Delsarte–Yudin and Cohn–Woo three-point bounds for 14 axes on ℝP² with the inverse-cube repulsion 1/r³

N = 14 undirected axes in ℝ³ act as classical particles. Two at an angle θ have the distance r = sin θ. The energy E sums 1/r³ over all 91 pairs, and E₀ is its minimum.

Bounds are rounded outwards (lower ones down, upper ones up). The percentages that pairs and triples leave or close come from the printed bounds.

With t = cos²θ, a pair has f(t) = 1/(1 − t)^(3/2). The zonal polynomials of ℝP² are P₁ = (3t − 1)/2, P₂ = (35t² − 30t + 3)/8, P₃ = (231t³ − 315t² + 105t − 5)/16, P₄ = (6435t⁴ − 12012t³ + 6930t² − 1260t + 35)/128, … By the addition theorem, each structure factor S_k = 1 + (1/7) Σ_pairs P_k(t) is a sum of squares. For h = Σ c_k P_k,
E = 98 c₀ − 7 h(1) + Σ_pairs (f − h) + 7 Σ_(k≥1) c_k S_k,
so E₀ ≥ 98 c₀ − 7 h(1) if h ≤ f and c₁, c₂, … ≥ 0.

Where should h touch f? The uniform moments are ⟨t^j⟩ = 1/3, 1/5, 1/7, 1/9, … If S₁ to S_m vanished, a particle's 13 partners would have Σ t^j = 14⟨t^j⟩ − 1 = 11/3, 9/5, 1, 5/9, … up to j = m. Rule m, the Gauss or Radau quadrature for these sums, puts w partners at each root t of a polynomial. As f's derivatives are nonnegative, its Hermite interpolant there is an h ≤ f. Each has c_k ≥ 0, and proves E₀ ≥ 7 Σ w f. The last column is the rule's own 1 + Σ w P_(m+1)(t), which no real configuration can make negative. All entries are calculated from the unrounded t and w.
m | polynomial | t (w) | f(t) | lower bound | S_(m+1)
1 | 39t − 11 | 11/39 (13) | 1.644 | 149.5 | −3.4
2 | t(55t − 27) | 0 (5.53), 0.491 (7.47) | 1.000, 2.753 | 182.6 | −1.7
3 | 70t² − 45t + 3 | 0.076 (7.54), 0.567 (5.46) | 1.125, 3.513 | 193.64 | 0.51
At m = 4, the rule has a root outside (0, 1). Rule 3 has S₅ = 4.3, S₆ = −1.1, S₇ = 0.62, S₈ = 0.90, S₉ = 1.6. Imposing S_k ≥ 0 up to k = 16 gives 194.39.

For an explicit h of degree 3, round the nodes to 0.1, 0.1, 0.55, 0.55 (doubled where h is tangent). Calculated unrounded and shown to 4 decimals, f's divided differences are
order 0: 1.1712, 1.1712, 3.3127, 3.3127
order 1: 1.952, 4.7588, 11.0423
order 2: 6.2374, 13.9633
order 3: 17.1686
h = 1.1712 + 1.952(t − 0.1) + 6.2374(t − 0.1)² + 17.1686(t − 0.1)²(t − 0.55)
= 0.944 + 2.7648t − 6.6391t² + 17.1686t³
= 2.9904 + 6.225 P₁ + 3.8338 P₂ + 1.1892 P₃.
Here f − h = (t − 0.1)²(t − 0.55)² f⁽⁴⁾(ξ)/24 ≥ 0, h(1) = 14.238 and E₀ ≥ 193.3.

Could real particles follow rule 3? Call its shells A, B. The polynomials ℓ_a = Σ ℓ_ak P_k that are 1 on shell a and 0 on the others are 0.4758 − 1.3557 P₁, 0.5242 + 1.3557 P₁. Sums of their products would be uniform averages, so a pair in shell c, at t, would carry 14 Σ ℓ_ak ℓ_bk P_k(t)/n_k − ℓ_a(1)δ_bc − ℓ_b(1)δ_ac triangles with the other sides a and b, where n_k = 1, 5 counts harmonics. The table uses the unrounded t and ℓ.
ab on c | Gram determinant (best signs) | count
AA on A | 0.815 | 2.939
AB on A | 0.395 | 3.602
BB on A | 0.102 | 1.857
AA on B | 0.395 | 4.975
AB on B | 0.102 | 2.566
BB on B | 0.153 | 1.893
The counts aren't all integers.

For three distinct particles x, y, z let u = x·y, v = x·z, p = y·z − uv and q = (1 − u²)(1 − v²). The zonal polynomials of the azimuths about x become Q₀ = 1, Q₁ = p, Q₂ = 2p² − q, Q₃ = 4p³ − 3pq, Q₄ = 8p⁴ − 8p²q + q², Q₅ = 16p⁵ − 20p³q + 5pq², … Averaged over triples, for i, j of the parity of k, M_k[i, j] = 12⟨u^i v^j Q_k⟩ + ⟨u^(i+j) (1 − u²)^k⟩ is positive semidefinite, by the same addition theorem, and the Gram determinant requires q ≥ p². A semidefinite program adds this up to total degree D, and interval arithmetic verifies its bound.
D | moments | nearest shells t (w) with w > 0.06, uncertified | lower bound | seconds
12 | 33 | 0.04 (3.2), 0.08 (2), 0.16 (2.6), 0.58 (5.2) | no gain | 0.7
16 | 63 | 0.02 (2.4), 0.1 (4.8), 0.26 (0.6), 0.57 (4.2), 0.61 (1) | 194.73 | 0.96
20 | 107 | …, 0.05 (4.1), 0.15 (2.7), 0.41 (0.7), 0.58 (4.5), 0.67 (0.1) | 195.39 | 4.1
24 | 168 | …, 0.04 (3.1), 0.11 (3.4), 0.29 (0.9), 0.53 (1.5), 0.6 (3.5) | 195.58 | 38

The best of 1000 numerical descents has, numerically, the point group C2h, 8 kinds of site and the Delaunay coordinations 5 (×6), 6 (×8), with t from 0.0002 to 0.645. Its verified energy gives 195.58 ≤ E₀ ≤ 196.80. Pairs alone leave 1.2% of the upper bound. Triples close 0% of that at D = 12, 14.1% at D = 16, 41.5% at D = 20 and 49.4% at D = 24, leaving 0.62%.

At D = 20 the gain over pairs (uncertified) falls to 30% without M₁, 31% without M₂, 29% without M₃, 62% without M₄ and 64% without M₅. It stays above 95% without any one of q ≥ p² and M₀. These tests don't cover the other constraints. At D = 24, S₁ to S₇ are 0.0024, 0.0064, 0.0013, 0.89, 3.1, 0.20, 0.25 in the relaxed optimum and 0.0046, 0.0041, 0.032, 0.98, 2.8, 0.41, 0.36 in the trial. No pair's slack can exceed the gap, so interval bounds on it show that a ground state has every r ≥ 0.35.